Cutting the cation of 1-vinylnaphthalene into fragments: lower bounds in the Hubbard model

The neutral parent is C₁₂H₁₀, with the SMILES C=Cc1cccc2ccccc12. Its 12 carbons, numbered in that order, have one π orbital each, and the 13 bonds are 1–2–…–12, 3–12 and 7–12. The Hamiltonian is H = −Σ tᵢⱼhᵢⱼ + U Σ nᵢ↑nᵢ↓, where hᵢⱼ = Σσ (c†ᵢσ cⱼσ + h.c.) hops along a bond. The hopping tᵢⱼ is 1.1 on 1–2, 0.9 on 2–3, and 1 on the other bonds, with U = 4.

We bound E₀, the lowest energy of this finite lattice model with 11 π electrons, using interacting pieces of at most six atoms.

Bounds are rounded outwards (lower ones down, upper ones up), unless marked “about”. Gaps and percentages come from the printed numbers.

From above, the best determinant found gives −6.883 and a Lanczos vector of spin 1/2 over 731,808 determinants gives E₀ ≤ −8.663, with a hopping energy of −13.0. For a lower bound, put xᵢ = nᵢ − 1 and qᵢ = xᵢ²/2. Since Σxᵢ = −1, the on-site terms equal 4Σqᵢ − 2, and any multiple μ(Σxᵢ + 1) can be subtracted. If H is cut into pieces, E₀ is at least the sum of their lowest eigenvalues, each taken over all electron numbers N and spins S (Anderson's bound).

Start with the hexagons with linking pieces. A linking piece is a bond that those rings miss, with its neighbours if that makes at most six. Each term is shared equally among those of the three pieces that contain it. Here μ = −1.2, which leaves a constant of −0.8.

piece | how many | N, S | energy ≥
−1.1h₁₂ − 0.9h₂₃ − 0.5(h₃₄ + h₃,₁₂) + 4(q₁ + q₂) + 2(q₃ + q₄) + (4/3)q₁₂ + 1.2(x₁ + x₂) + 0.6(x₃ + x₄) + 0.4x₁₂ | 1 | 4, 0 | −2.036
−0.5(h₃₄ + h₃,₁₂ + h₇,₁₂) − (h₄₅ + h₅₆ + h₆₇) + 2(q₃ + q₄ + q₇) + 4(q₅ + q₆) + (4/3)q₁₂ + 0.6(x₃ + x₄ + x₇) + 1.2(x₅ + x₆) + 0.4x₁₂ | 1 | 6, 0 | −3.201
−(h₇₈ + h₈₉ + h₉,₁₀ + h₁₀,₁₁ + h₁₁,₁₂) − 0.5h₇,₁₂ + 2q₇ + 4(q₈ + q₉ + q₁₀ + q₁₁) + (4/3)q₁₂ + 0.6x₇ + 1.2(x₈ + x₉ + x₁₀ + x₁₁) + 0.4x₁₂ | 1 | 6, 0 | −3.852

So E₀ ≥ −0.8 − 2.036 − 3.201 − 3.852 = −9.889. The pieces' ground states disagree: ⟨h₃,₁₂⟩ is 1.04 in {1, 2, 3, 4, 12} but 1.38 in {3, 4, 5, 6, 7, 12} (the trial state has 0.90), and ⟨q₃⟩ is 0.122 in {3, 4, 5, 6, 7, 12} but 0.208 in {1, 2, 3, 4, 12} (the trial state has 0.155). Moving a little of a term to the piece where it contributes the higher energy raises the sum.

The next table tunes the shares, then adds a free-electron piece that spans the whole graph (its minimum is −Σ|one-electron levels|), and then lets overlapping pieces trade terms Sᵢ·Sⱼ, xᵢxⱼ and longer hops that cancel in the sum. Each entry has its own tuned μ. A piece that lies inside a larger one is dropped.

pieces | how many | atoms in each | equal | tuned | free piece | trades | gap/hopping energy | seconds
bonds | 13 | 2 | −16.63 | −16.48 | −13.22 | −13.22 | 35% | 2.6
stars (an atom and its neighbours) | 11 | 3–4 | −11.18 | −10.47 | −10.47 | −10.34 | 13% | 4.8
connected triples | 17 | 3 | −12.14 | −11.40 | −11.14 | −10.81 | 17% | 5.5
hexagons with linking pieces | 3 | 5–6 | −9.85 | −9.61 | −9.61 | −9.44 | 6.0% | 10
connected sets of four | 26 | 4 | −12.01 | −10.11 | −10.11 | −9.93 | 9.7% | 28
bonds with all their neighbours | 12 | 4–6 | −11.13 | −9.89 | −9.89 | −9.66 | 7.7% | 39

For the hexagons with linking pieces, the three steps remove 20%, 0% and 14% of the equal shares' gap. Without the free piece, the tuned bonds do worse than simply dropping U, which gives about −15.70.

Here is a whole certificate on the hexagons with linking pieces, with the shares from the column “tuned” rounded. Here μ = −1.3, which leaves a constant of −0.7. A piece's slack is its mean in the trial state less its bound.

piece | copies | N, S | energy ≥ | slack
−1.1h₁₂ − 0.9h₂₃ − 0.4h₃₄ − 0.5h₃,₁₂ + 4(q₁ + q₂) + 2.5q₃ + 0.6q₄ + 0.7q₁₂ + 1.3(x₁ + x₂) + 0.6x₃ + 0.1(x₄ + x₁₂) | 1 | 5, 1/2 | −1.998 | 0.237
−0.6h₃₄ − 0.5h₃,₁₂ − (h₄₅ + h₅₆ + h₆₇) − 0.4h₇,₁₂ + 1.5q₃ + 3.4q₄ + 4(q₅ + q₆) + 1.9q₇ + 1.3q₁₂ + 0.7(x₃ + x₇) + 1.2x₄ + 1.3(x₅ + x₆) + 0.4x₁₂ | 1 | 5, 1/2 | −3.133 | 0.382
−(h₇₈ + h₈₉ + h₉,₁₀ + h₁₀,₁₁ + h₁₁,₁₂) − 0.6h₇,₁₂ + 2.1q₇ + 4(q₈ + q₉ + q₁₀ + q₁₁) + 2q₁₂ + 0.6x₇ + 1.3(x₈ + x₉ + x₁₀ + x₁₁) + 0.8x₁₂ | 1 | 6, 0 | −3.803 | 0.352

So E₀ ≥ −0.7 − 1.998 − 3.133 − 3.803 = −9.634. The slacks add up to 0.971, which is this certificate's gap, and 39% of that lies in the piece on {3, 4, 5, 6, 7, 12}. The best entry in the table of all the cuts gives −9.44 ≤ E₀ ≤ −8.663.